Building a superpotential for a power plus a logarithm, one function at a time

In the continuum in three dimensions, H = −∇² + V(r) (ħ = 1, mass ½), with V(r) = r + 4 ln r. Bound the lowest level E with ℓ = 0 and with ℓ = 1 by factorizing H. Errors are relative to the kinetic energy.

Bounds are rounded outwards (lower ones down, upper ones up). Errors come from the printed numbers, unless stated otherwise.

For ℓ = 0 and any φ(r), let A = d/dr − 1/r + φ. On reduced radial functions H = A†A + L, where L = V + φ′ + 2φ/r − φ², so E ≥ inf L (Barta), as A†A ≥ 0. If the solution of Au = 0 has a finite norm and energy, it gives the upper bound ⟨L⟩. Maximizing inf L is a convex problem. Of 32 candidate terms, each step adds the one that does best and can be rounded and proved in interval arithmetic, with near ties going to the shorter formula. A few of the others, picked by rank, are compared with it, using unrounded and uncertified optima. The tables give each step's bounds, L at a few radii, and the time to round and prove the lower bound. Errors are measured from the middle of the node count's interval.

1. Alone, √(2 + r) leaves an error of 31%. Using a constant instead would make it 1.4 times as large, and using 1/(2 + r) instead would make it 2.1 times as large. With φ = √(2 + r), L = −2 + 2√(2 + r)/r + 4 ln r + 0.5/√(2 + r) ≥ 1.57, tightest at r ≈ 0.72. Here u = r exp(−2(2 + r)^(3/2)/3).
2. Adding r e^(−0.5r) removes 88% of the error. That gain would be 98% as large with r/√(1 + r²), 11% with √r and under 1% with 1/r. With φ = 0.27√(2 + r) + 1.95r e^(−0.5r), L = −0.1458 + 0.9271r + 0.54√(2 + r)/r + 4 ln r + 0.135/√(2 + r) − 1.053r√(2 + r)e^(−0.5r) + 5.85e^(−0.5r) − 0.975r e^(−0.5r) − 3.8025r²e^(−r) ≥ 2.243, tightest at r ≈ 0.32 and 1.1. Here u = r exp(−0.18(2 + r)^(3/2) + 7.8e^(−0.5r) + 3.9r e^(−0.5r)).
3. Adding 1/(0.5 + r) removes 62% of the error. That gain would be 88% as large with √r, 27% with r/√(4 + r²) and under 1% with 1/r. With φ = √(2 + r) + 0.57r e^(−0.5r) − 0.624/(0.5 + r), L = −2 + 2√(2 + r)/r + 4 ln r + 1.248√(2 + r)/(0.5 + r) + 0.5/√(2 + r) − 1.248/(r(0.5 + r)) − 1.14r√(2 + r)e^(−0.5r) + 1.71e^(−0.5r) − 0.285r e^(−0.5r) + 0.234624/(0.5 + r)² + 0.71136r e^(−0.5r)/(0.5 + r) − 0.3249r²e^(−r) ≥ 2.3, tightest at r ≈ 0.21 and 0.95.
4. Adding e^(−2r) removes 51% of the error. That gain would be 90% as large with r/√(4 + r²). With φ = √(2 + r) + 0.8r e^(−0.5r) − 0.94/(0.5 + r) + 0.621e^(−2r), φ′ = 0.5/√(2 + r) + 0.4(2 − r)e^(−0.5r) + 3.76/(1 + 2r)² − 1.242e^(−2r) and L ≥ 2.318, tightest at r ≈ 0.37 and 1.3.
5. Adding r e^(−0.25r²) removes 84% of the error. That gain would be 69% as large with r/(4 + r²). With φ = √(2 + r) + 1.05r e^(−0.5r) − 0.94/(0.5 + r) + 0.595e^(−2r) − 0.1882r e^(−0.25r²), φ′ = 0.5/√(2 + r) + 0.525(2 − r)e^(−0.5r) + 3.76/(1 + 2r)² − 1.19e^(−2r) + 0.0941(r² − 2)e^(−0.25r²) and L ≥ 2.3324, tightest at r ≈ 0.63 and 1.5.

A validated node count gives 2.3352382 < E < 2.3352383, with a kinetic energy near 2.44.
step | lower | error | upper | error | L(0.1) | L(0.46) | L(0.83) | L(1.3) | L(2) | time
1 | 1.57 | 31% | 2.46 | 5.1% | 18.12 | 2.03 | 1.61 | 2.12 | 3.02 | 7 ms
2 | 2.243 | 3.8% | 2.346 | 0.44% | 3.947 | 2.282 | 2.269 | 2.281 | 2.915 | 20 ms
3 | 2.3 | 1.4% | 2.3364 | 0.048% | 2.536 | 2.328 | 2.304 | 2.330 | 2.584 | 40 ms
4 | 2.318 | 0.71% | 2.33547 | 0.0095% | 2.674 | 2.321 | 2.331 | 2.319 | 2.428 | 60 ms
5 | 2.3324 | 0.12% | 2.335254 | 0.00065% | 2.445 | 2.3332 | 2.3329 | 2.3330 | 2.3412 | 0.1 s

Refitting without one term multiplies the final unrounded error by 7.7 (√(2 + r)), 20 (r e^(−0.5r)), 12 (1/(0.5 + r)), 12 (e^(−2r)) and 6.0 (r e^(−0.25r²)). At step 5 the dual optimum (uncertified), the lowest-energy distribution that these terms can't rule out, puts probabilities 0.092, 0.632 and 0.276 at r ≈ 0.211, 0.702 and 1.53. Its ⟨r⟩ ≈ 0.885 and ⟨V⟩ ≈ −0.112 compare with the true 0.886 and −0.108.

For ℓ = 1, L = V + φ′ + 4φ/r − φ².

1. Alone, √(1 + r) leaves an error of 13%. Using a constant instead would make it 1.8 times as large, and using 1/(5 + r) instead would make it 2.6 times as large. With φ = √(1 + r), L = −1 + 4√(1 + r)/r + 4 ln r + 0.5/√(1 + r) ≥ 4.99, tightest at r ≈ 1.1. Here u = r² exp(−2(1 + r)^(3/2)/3).
2. Adding r/√(4 + r²) removes 92% of the error. That gain would be 99% as large with r e^(−0.2r). With φ = 0.49√(1 + r) + 1.52r/√(4 + r²), L = −0.2401 + 0.7599r + 1.96√(1 + r)/r + 4 ln r − 1.4896r√(1 + r)/√(4 + r²) + 0.245/√(1 + r) + 7.6/√(4 + r²) − 2.3104r²/(4 + r²) − 1.52r²/(4 + r²)^(3/2) ≥ 5.314, tightest at r ≈ 0.78 and 1.7. Here u = r² exp(−49(1 + r)^(3/2)/150 − 1.52√(4 + r²)).
3. Adding 1/(0.5 + r) removes 76% of the error. That gain would be 70% as large with √r. With φ = 0.99√(1 + r) + 0.56r/√(4 + r²) − 0.4248/(0.5 + r), φ′ = 0.495/√(1 + r) + 2.24/(4 + r²)^(3/2) + 1.6992/(1 + 2r)² and L ≥ 5.3351, tightest at r ≈ 0.69 and 1.7.

A validated node count gives 5.3418171 < E < 5.3418172, with a kinetic energy near 2.72.
step | lower | error | upper | error | L(0.4) | L(0.9) | L(1.4) | L(2) | L(3) | time
1 | 4.99 | 13% | 5.374 | 1.2% | 7.59 | 5.07 | 5.09 | 5.53 | 6.31 | 7 ms
2 | 5.314 | 1.0% | 5.34264 | 0.030% | 5.667 | 5.319 | 5.322 | 5.330 | 5.601 | 30 ms
3 | 5.3351 | 0.25% | 5.341872 | 0.0020% | 5.3789 | 5.3378 | 5.3368 | 5.3403 | 5.4202 | 0.4 s

At step 2 the dual optimum (uncertified), the lowest-energy distribution that these terms can't rule out, puts probabilities 0.2942 and 0.7058 at r ≈ 0.7564 and 1.715. Its ⟨r⟩ ≈ 1.43 and ⟨V⟩ ≈ 2.63 compare with the true 1.44 and 2.62.

These factorizations alone put the excitation energy between 2.9998 and 3.0095.